A donor in a parabolic well and a perpendicular magnetic field

The confinement has ω_z = 0.1, and B = 0.5 lies along z. In effective atomic units and without spin, H = ½(p + A)² + 0.005z² − 1/r, with A = (−0.25y, 0.25x, 0). Enclose E, the lowest level with L_z = m = −3 and even parity under z → −z, in the 3D continuum.

Bounds, including intermediate ones, are rounded outwards (lower ones down, upper ones up). Gaps and percentages come from the printed numbers.

In this sector H = H₀ − 1/r with H₀ = ½p² + 0.03125ρ² + 0.005z² − 0.75, where ρ² = x² + y². Its transverse frequency is 0.25. Its spectrum in the sector starts at E₀ = 4·0.25 + 0.5·0.1 − 0.75 = 0.3.

Dropping the harmonic terms leaves the Coulomb level n = 4, so E ≥ −1/32 − 0.75. By the diamagnetic inequality, 0.495(p + A)² − 1/r ≥ −0.5/0.99. The rest of H is at least 0.0074, so E ≥ −0.4977. The tangent 0.03125ρ² ≥ 0.6927 − 3.83875/ρ² turns |m| = 3 into 1.15 and n into 2.15, so dropping the well in z, E ≥ −0.1655. Giving 0.11p² to the attraction puts its level n = 4 at −0.03125/0.22. Then H₀ − 0.11p² starts at 1.05·√0.78 − 0.75 ≥ 0.1773. Together, E ≥ 0.0352. From above, the trial function r³ e^(−λr) with nℓ = 4f has ⟨H⟩ = 0.5λ² − 0.25λ − 0.75 + 0.6375/λ², and λ = 1.1 gives E ≤ 0.1069.

To prove E ≥ ε, show that H − ε has no negative eigenvalue. For a share t of the kinetic energy, write H − ε = [t(p² + λ²)/2 − 1/r] + W. The bracket is diagonal in the Sturmians, which are Coulomb functions with the common exponent λ and ⟨1/r⟩ = 1. Its entries are tλn − 1, with n = radial nodes + ℓ + 1, so only the first few are negative. If W ≥ 0, then W ≥ WP(PWP)⁻¹PW for any projector P (Aronszajn), and with P on a few Sturmians that leaves a finite matrix. For one function φ, with w = ⟨s, Wφ⟩ on each Sturmian s, the determinant changes sign, so that one negative eigenvalue is lifted, if ⟨φ, Wφ⟩ + Σw²/(tλn − 1) < 0. Sturmians left out of a table have w = 0.

Take t = 0.201, λ = 1.2 and ε = 0.0438. Then H₀ − 0.1005p² starts at 1.05·√0.799 − 0.75 ≥ 0.18856. That is at least ε + tλ²/2 = 0.18852, so W ≥ 0. For the single Sturmian φ with nℓ = 4f,
  Wφ = [3.8352/r − 1.5138 + 0.03125ρ² + 0.005z²]φ.
The table has each operator's element between s and φ at λ = 1. By scaling, w is their sum with the weights −1.5138/1.2 = −1.2615, 0.03125/1.2³ ≈ 0.018084 and 0.005/1.2³ ≈ 0.0028935, plus 3.8352 for s = φ.
s (nℓ) | overlap | ρ² | z² | w | tλn − 1 | w²/(tλn − 1)
4f | 4 | 80 | 10 | 0.2649 | −0.0352 | −1.994
5f | −√2 | −60√2 | −15√2/2 | 0.2189 | 0.206 | 0.2326
6f | 0 | 40 | 5 | 0.7378 | 0.4472 | 1.217
6h | 0 | −8√5 | 8√5 | −0.2717 | 0.4472 | 0.1651
7f | 0 | −4√30/3 | −√30/6 | −0.1347 | 0.6884 | 0.02636
7h | 0 | 4√15/3 | −4√15/3 | 0.07844 | 0.6884 | 0.008938
The last column and ⟨φ, Wφ⟩ = 0.2649 add up to −0.079 < 0. That lifts the bracket's only negative entry, so E ≥ 0.0438.

Now P takes all Sturmians with n ≤ N. The upper bound is Rayleigh–Ritz's in the same shells, with its own λ, and both are checked in interval arithmetic.
N | functions | λ | t | lower | upper | gap/binding | seconds, given λ
4 | 1 | 1.2 | 0.201 | 0.0438 | 0.107 | 0.25 | 0.03
5 | 2 | 1.6 | 0.1395 | 0.0454 | 0.073 | 0.11 | 0.04
6 | 4 | 1.3 | 0.1814 | 0.04672 | 0.0547 | 0.032 | 0.04
8 | 9 | 1.3 | 0.1809 | 0.04743 | 0.04844 | 0.0040 | 0.02
10 | 16 | 1.5 | 0.151 | 0.047607 | 0.04780 | 7.6e-4 | 0.03
13 | 30 | 2 | 0.09938 | 0.0476918 | 0.0476961 | 1.7e-5 | 0.04
17 | 56 | 2.5 | 0.06894 | 0.04769390 | 0.04769414 | 9.5e-7 | 0.04
The binding energy obeys 0.25230586 ≤ E₀ − E ≤ 0.25230610, and relative gaps use its lower end. The earlier lower bounds fall short of the best upper one by 329% (free atom), 216% (diamagnetic inequality), 84% (tangent), 5.0% (shared kinetic energy) and 1.5% (one-function projection). For a host like ZnO (mass 0.27, permittivity 8) the energy unit is 115 meV, so this level lies about 29.0 meV below E₀ at 134 T.

Keeping only the lowest angular momenta, at N = 13 and the same λ, with t searched afresh:
max ℓ | its weight in ψ at N = 17 (uncertified) | lower | upper
3 | 0.9595 | 0.0463 | 0.061
5 | 0.0383 | 0.04763 | 0.0489
7 | 0.0020 | 0.047688 | 0.04780
9 | 1.1e-4 | 0.0476918 | 0.0477030

The best Ritz function's moments (uncertified), with the first trial's in brackets, are ⟨1/r⟩ ≈ 0.264 (0.275), ⟨ρ²⟩ ≈ 14.3 (16.5) and ⟨z²⟩ ≈ 3.35 (2.07).

Other levels, bounded the same way:
sector | level | lower | upper | level − E ≥ | ≤
m = 0, even in z | 1 | −0.44294 | −0.44293 | −0.49064 | −0.49062
m = 0, odd in z | 1 | 0.06797 | 0.06798 | 0.02027 | 0.02029
m = −1, even in z | 1 | −0.08770 | −0.08769 | −0.13540 | −0.13538

Varying B:
B | E₀ | binding at least | at most
0.175 | 0.1375 | 0.16302 | 0.16303
0.35 | 0.225 | 0.21769 | 0.21770
0.5 | 0.3 | 0.25230 | 0.25231
0.7 | 0.4 | 0.28964 | 0.28967